Beyond T2 with three-electron density matrices: H₂CBH with B–C at 2.8 Å, (6e, 7o)

The model geometry is planar C2v, with these bond lengths in Å: B–C 1.39; B–H1 1.19; C–H2, C–H3 1.09. Angles: C–B–H1 180°, H2–C–B 122°. From there B–C is set to 2.8 Å, the pieces moving rigidly. H is the Coulomb Hamiltonian of 6 electrons in the 7 natural orbitals of a ¹A₁ CASSCF/cc-pVDZ solution, with 4 inner orbitals (3 a₁, 1 b₂) kept full. This finite model is defined by its integrals in double precision, and its lower bounds say nothing about the continuum.

Orbitals (C2v labels; main atomic weights; outer means beyond the valence shells):
1 (a₁): σ(B–H1); H1 1s 46%, B 2s 35%
2 (a₁): σ(B–C); C 2p 37%, B 2p 28%, B 2s 23%
3 (b₁): π(B–C); C 2p 51%, B 2p 48%
4 (b₁): π*(B–C); B 2p 52%, C 2p 48%
5 (a₁): σ*(B–C); C 2p 36%, B 2s 25%, B 2p 21%
6 (a₁): σ*(B–H1); H1 1s 49%, B 2p 33%
7 (b₂): partly outer

The determinant Φ with occupations |2220000⟩ lies at −63.8194 hartree. E is H's lowest singlet eigenvalue, in millihartree (mEh) from there, and −E will be called the correlation energy. How much of the gap that the two-electron conditions leave do the four three-electron conditions close, and which of them matter?

Energy bounds are rounded outwards (lower ones down, upper ones up). The gaps and percentages that follow come from the printed numbers, except the last sentence's shares, which are rounded to add up to 100%.

⟨H⟩ is linear in the one- and two-electron density matrices (the moments), so its minimum under conditions that every state obeys is a lower bound, here certified in interval arithmetic. The minimizing moments are called the optimum. With annihilators a, occupations n = a†a and their total N, ⟨B†B⟩ ≥ 0 for any linear combination B of monomials aa (D), a†a† (Q) or a†a (G). For aaa (T1) or a†aa (T2), the three-electron terms cancel in ⟨B†B + BB†⟩ ≥ 0. The moments are spin-invariant, and obey the sum rules ⟨X(N − 6)⟩ = ⟨XS_z⟩ = 0 for X = 1 or a†a.

Full CI (152 ¹A₁ functions) gives a state Ψ with the leading weights |2220000⟩ 0.463, |2202000⟩ 0.234, |2111100⟩ 0.142, |2020200⟩ 0.080, |2002200⟩ 0.062, |2200200⟩ 0.0028. With such a weight, Φ may lie well above the Hartree–Fock determinant, which would make relative gaps look smaller. Ψ proves E ≤ −251.8937 and is numerically exact, so a lower bound's gap to that is its own slack. With two-electron moments alone:
conditions | E ≥ | gap | gap over −E | seconds
DQG | −263.82 | 11.9263 | 4.7% | 0.08
DQG+T1 | −257.17 | 5.2763 | 2.1% | 0.2
DQG+T1+T2 | −252.719 | 0.8253 | 0.33% | 0.8

T1 and T2 each ask only that a sum of two squares be positive. With three-electron moments as further unknowns, each square can be held positive alone: ⟨B†B⟩ ≥ 0 for B of type aaa (D3) and a†a†a† (Q3), which add up to T1, and a†aa (E3) and a†a†a (F3), which add up to T2. The sum rules, now also with X = a†a†aa, tie the 20 electron triples to the 15 pairs. The unknowns grow from 245 to 2,255, and the new conditions are matrices of these sizes, by spatial symmetry.
operators | a₁ | a₂ | b₁ | b₂
D3, Q3, spin 1/2 | 40 | 16 | 36 | 20
D3, Q3, spin 3/2 | 8 | 8 | 12 | 7
E3, F3, spin 1/2 | 124 | 48 | 110 | 61
E3, F3, spin 3/2 | 48 | 24 | 48 | 27

Each line below adds some of them to DQG+T1+T2. An eigenvalue is the least value of a condition's mean square over B with coefficients of norm 1, and the last column has those below −10⁻⁵ of the conditions left out, at the optimum found. That optimum is uncertified. Its three-electron moments do not enter ⟨H⟩ and need not be unique, so one violated inequality can sometimes be mended at no cost, even where the whole condition cannot.
added | E ≥ | gap over −E | share of the DQG+T1+T2 gap closed | seconds | eigenvalues
D3 and Q3 | −252.681 | 0.31% | 4.6% | 8.5 | E3 −0.0092, F3 −0.0085
E3 | −252.0273 | 0.053% | 84% | 11 | D3 −0.00003, Q3 −0.00093, F3 −0.0012
F3 | −252.0774 | 0.073% | 78% | 11 | D3 −0.0021, Q3 −0.00005, E3 −0.0024
E3 and F3 | −251.9352 | 0.016% | 95% | 12 | D3 −0.00001, Q3 −0.00002
all four | −251.9322 | 0.015% | 95% | 14 | –

With D3 and Q3, the optimum violates E3, for example on orbitals 2 [σ(B–C)], 3 [π(B–C)], 4 [π*(B–C)] and 5 [σ*(B–C)]. Take B₁ = a†₅↓a₃↑a₂↑ and B₂ = a†₂↓a₄↑a₂↑.
rounded mean of | Ψ | optimum
B₁†B₁ = n₂↑n₃↑(1−n₅↓) = n₂↑n₃↑ − n₂↑n₃↑n₅↓ | 0.4691 | 0.4726
B₂†B₂ = n₂↑(1−n₂↓)n₄↑ | 0.0193 | 0.0187
B₁†B₂ = n₂↑a†₂↓a†₃↑a₅↓a₄↑ | −0.0939 | −0.0995
In the last column the cross term's size exceeds the Cauchy–Schwarz limit √(0.4726×0.0187) = 0.0940. For B = B₁ + 4B₂, ⟨B†B⟩ = 0.4726 + 16×0.0187 − 8×0.0995 = −0.0242, against 0.0267 in Ψ. T2 lets this pass, because the optimum's ⟨BB†⟩ is about 0.15, which makes up for it. Imposing this 2×2 block alone gives E ≥ −252.673, closing 1.0% of the gap of that rung.

With E3, the optimum violates F3, for example on orbitals 2 [σ(B–C)], 3 [π(B–C)], 4 [π*(B–C)], 5 [σ*(B–C)] and 7 [partly outer]. Take B₁ = a†₄↓a†₅↑a₇↓, B₂ = a†₄↑a†₅↓a₇↓, B₃ = a†₂↓a†₃↑a₇↓ and B₄ = a†₂↑a†₃↓a₇↓.
rounded mean of | Ψ | optimum
B₁†B₁ = (1−n₄↓)(1−n₅↑)n₇↓ = n₇↓ − n₄↓n₇↓ − n₅↑n₇↓ + n₄↓n₅↑n₇↓ | 0.002710 | 0.002753
B₂†B₂ = (1−n₄↑)(1−n₅↓)n₇↓ | 0.002710 | 0.002753
B₃†B₃ = (1−n₂↓)(1−n₃↑)n₇↓ | 0.000657 | 0.000600
B₄†B₄ = (1−n₂↑)(1−n₃↓)n₇↓ | 0.000657 | 0.000600
B₁†B₂ = n₇↓a†₄↑a†₅↓a₅↑a₄↓ | −0.000303 | −0.000316
B₁†B₃ = n₇↓a†₂↓a†₃↑a₅↑a₄↓ | 0.001027 | 0.000962
B₁†B₄ = n₇↓a†₂↑a†₃↓a₅↑a₄↓ | −0.000653 | −0.000675
B₂†B₃ = n₇↓a†₂↓a†₃↑a₅↓a₄↑ | −0.000653 | −0.000675
B₂†B₄ = n₇↓a†₂↑a†₃↓a₅↓a₄↑ | 0.001027 | 0.000962
B₃†B₄ = n₇↓a†₂↑a†₃↓a₃↑a₂↓ | −0.000303 | −0.000237
For B = B₁ − B₂ − 2B₃ + 2B₄, the last column gives ⟨B†B⟩ = 0.002753 + 0.002753 + 4×0.000600 + 4×0.000600 + 2×0.000316 − 4×0.000962 − 4×0.000675 − 4×0.000675 − 4×0.000962 + 8×0.000237 = −0.000262, against 0.000266 in Ψ. T2 lets this pass, because the optimum's ⟨BB†⟩ is about 2.5, which makes up for it. Imposing this 4×4 block alone gains next to nothing.

With F3, the optimum violates E3, for example on orbitals 1 [σ(B–H1)], 3 [π(B–C)], 4 [π*(B–C)], 6 [σ*(B–H1)] and 7 [partly outer]. Take B₁ = a†₇↓a₃↓a₃↑, B₂ = a†₇↓a₄↓a₄↑ and B₃ = a†₁↑a₇↑a₆↑.
rounded mean of | Ψ | optimum
B₁†B₁ = n₃↑n₃↓(1−n₇↓) = n₃↑n₃↓ − n₃↑n₃↓n₇↓ | 0.54769 | 0.54868
B₂†B₂ = n₄↑n₄↓(1−n₇↓) | 0.29919 | 0.29816
B₃†B₃ = (1−n₁↑)n₆↑n₇↑ | 0.00000 | 0.00001
B₁†B₂ = (1−n₇↓)a†₃↑a†₃↓a₄↓a₄↑ | −0.40306 | −0.40273
B₁†B₃ = a†₃↑a†₃↓a₇↓a†₁↑a₇↑a₆↑ = −a†₁↑a†₃↑a†₃↓a₇↓a₇↑a₆↑ | −0.00006 | −0.00074
B₂†B₃ = a†₄↑a†₄↓a₇↓a†₁↑a₇↑a₆↑ = −a†₁↑a†₄↑a†₄↓a₇↓a₇↑a₆↑ | 0.00004 | −0.00059
For B = 3B₁ + 4B₂ + 10B₃, the last column gives ⟨B†B⟩ = 9×0.54868 + 16×0.29816 + 100×0.00001 − 24×0.40273 − 60×0.00074 − 80×0.00059 = −0.04744, against 0.04241 in Ψ. T2 lets this pass, because the optimum's ⟨BB†⟩ is about 99, which makes up for it. Imposing this 3×3 block alone gives E ≥ −252.0764, closing 0.5% of the gap of that rung.

The optima can be compared with Ψ. In this selection, n with no arrow counts both spins, and S is an orbital's spin.
rounded mean of | Ψ | all four | DQG+T1+T2 | DQG
n₁ | 1.972 | 1.972 | 1.970 | 1.964
n₂ | 1.566 | 1.566 | 1.570 | 1.608
n₃ | 1.247 | 1.248 | 1.261 | 1.265
n₄ | 0.748 | 0.747 | 0.727 | 0.684
n₅ | 0.441 | 0.441 | 0.444 | 0.439
n₆ | 0.017 | 0.017 | 0.017 | 0.024
n₇ | 0.010 | 0.010 | 0.010 | 0.016
a†₄↑a†₄↓a₃↓a₃↑ | −0.405 | −0.405 | −0.401 | −0.414
a†₅↑a†₅↓a₂↓a₂↑ | −0.317 | −0.317 | −0.315 | −0.334
a†₆↑a†₆↓a₁↓a₁↑ | −0.073 | −0.073 | −0.073 | −0.083
S₂·S₃ | −0.089 | −0.089 | −0.091 | −0.068
S₃·S₅ | −0.051 | −0.051 | −0.046 | −0.017

So −251.9322 ≤ E ≤ −251.8937. The three-electron conditions divide the gap by about 0.8253/0.0385 = 21, for 18 times the run time. What is left is the sum of the certificate's squares in Ψ. In the one found, before rounding, F3 holds 48%, E3 holds 48%, D3 holds 3% and the others 1%.